Ground-state energy of soft matter in the plane with the soft-core repulsion 1/(1 + r⁶)

Identical classical particles lie in the plane at mean density 1, with the pair energy v(r) = 1/(1 + r⁶). They may coincide. Bound e₀, the infimum of the energy per particle e over all periodic configurations, with any cell and any number of particles in it.

Bounds are rounded outwards (lower ones down, upper ones up). Unless stated otherwise, gaps come from the printed bounds, and shares of the gap are rounded so that they add up.

Poisson summation gives, for any smooth and rapidly falling radial h,
e = [ĥ(0) − h(0)]/2 + ½ Σ n (v − h)(r) + ½ Σ m ĥ(k),
where n is the mean number of partners at distance r, m ≥ 0 is the Bragg intensity at |k| > 0 (1 for each reciprocal vector of a lattice), and transforms use exp(−2πik·x). The first term is Cohn and Kumar's bound if h ≤ v and ĥ ≥ 0. Numerically v̂(0) = 3.7988, and v̂ dips to −0.17 at k = 0.77, so h = v isn't allowed. The triangular crystal has its first Bragg shell at 1.075, and putting that at the dip would take (1.075/0.77)² = 1.9 particles per site.

The best trial crystal from a wider scan, and four of its rivals, with each pair on a site costing v(0) = 1. Both v and e use the unrounded r, and e covers all shells, with the tail bounded.
crystal | per site | first three r (n) on other sites | v(r) | e, at most
triangular | 2 | 1.52 (12), 2.632 (12), 3.039 (12) | 0.0751, 0.00300, 0.00127 | 0.98102
square | 2 | 1.414 (8), 2 (8), 2.828 (8) | 0.111, 0.0154, 0.00195 | 1.0259
kagome | 2 | 1.316 (8), 2.28 (8), 2.632 (12) | 0.161, 0.00708, 0.00300 | 1.200
triangular | 3 | 1.861 (18), 3.224 (18), 3.722 (18) | 0.0235, 0.000890, 0.000376 | 1.225
square | 3 | 1.732 (12), 2.449 (12), 3.464 (12) | 0.0357, 0.00461, 0.000578 | 1.251

A certificate of degree 3. With x = 0.5πr² and y = πk²/0.5, the transform takes x, x², x³ times e⁻ˣ to 1 − y, 2 − 4y + y², 6 − 18y + 9y² − y³ times 0.5^(−1) e⁻ʸ. So
h = (0.9994 + 0.3276x + 0.1026x² − 0.01562x³) e⁻ˣ has
ĥ = 0.5^(−1) (1.43848 − 0.45684y − 0.03798y² + 0.01562y³) e⁻ʸ.
Interval arithmetic proves h ≤ v and ĥ ≥ 0. It's nearly tight at r = 0 (v = 1.000, h = 0.9994), r = 1.46 (v = 0.09359, h = 0.09349) and k = 0.81 (ĥ = 0.00013). With ĥ(0) = 2.8770 it gives e₀ ≥ 0.938.

Higher degrees, verified in the same way, with the best of five widths. Gaps are relative to the correlation energy, 0.9184, by which the upper bound undercuts the 1.8994 of uncorrelated particles. The shells (uncertified) are the first with a weight over 0.001 in the relaxed optimum, the cheapest n, m ≥ 0 that obey Poisson's formula to that degree. No configuration need have them.
degree | x/πr² | r (n) | k (m) | lower bound | gap | seconds (for that width)
3 | 0.5 | 0 (0.81), 1.46 (11.4) | 0.807 (6.34) | 0.9399 | 4.5% | 0.07
7 | 0.25 | 0 (0.87), 1.474 (11.4), 2.666 (19.3) | 0.789 (6.15) | 0.97268 | 0.91% | 0.1
15 | 0.25 | 0 (0.88), 1.473 (11.3), 2.558 (11.7) | 0.784 (6), 1.368 (7.01) | 0.97600 | 0.55% | 0.2
27 | 0.25 | 0 (0.88), 1.473 (11.3), 2.551 (11.2) | 0.784 (6), 1.357 (5.97) | 0.97647 | 0.50% | 0.4
41 | 0.25 | 0 (0.88), 1.473 (11.3), 2.551 (11.3) | 0.784 (6), 1.358 (6) | 0.97658 | 0.48% | 0.6
So 0.97658 ≤ e₀ ≤ 0.98102.

The gap, from unrounded values, shell by shell in the best trial state:
shell | n or m | share of gap
r = 0 | 1 | under 0.1%
r = 1.52 | 12 | 48.1%
r = 2.632 | 12 | 0.4%
k = 0.76 | 6 | 45.1%
k = 1.316 | 6 | 1.6%
k = 1.52 | 6 | 0.1%
Farther shells supply 4.7%.

The last h also proves e₀ ≥ 1.47658ρ − 0.5 at every density ρ. If no two particles are closer than r₀, h ≤ v is only needed beyond it, and degree 41 gives e ≥ 0.97780 for r₀ = 0.05 and e ≥ 0.98150 for r₀ = 0.1. So no configuration that keeps all particles 0.1 apart can reach e₀.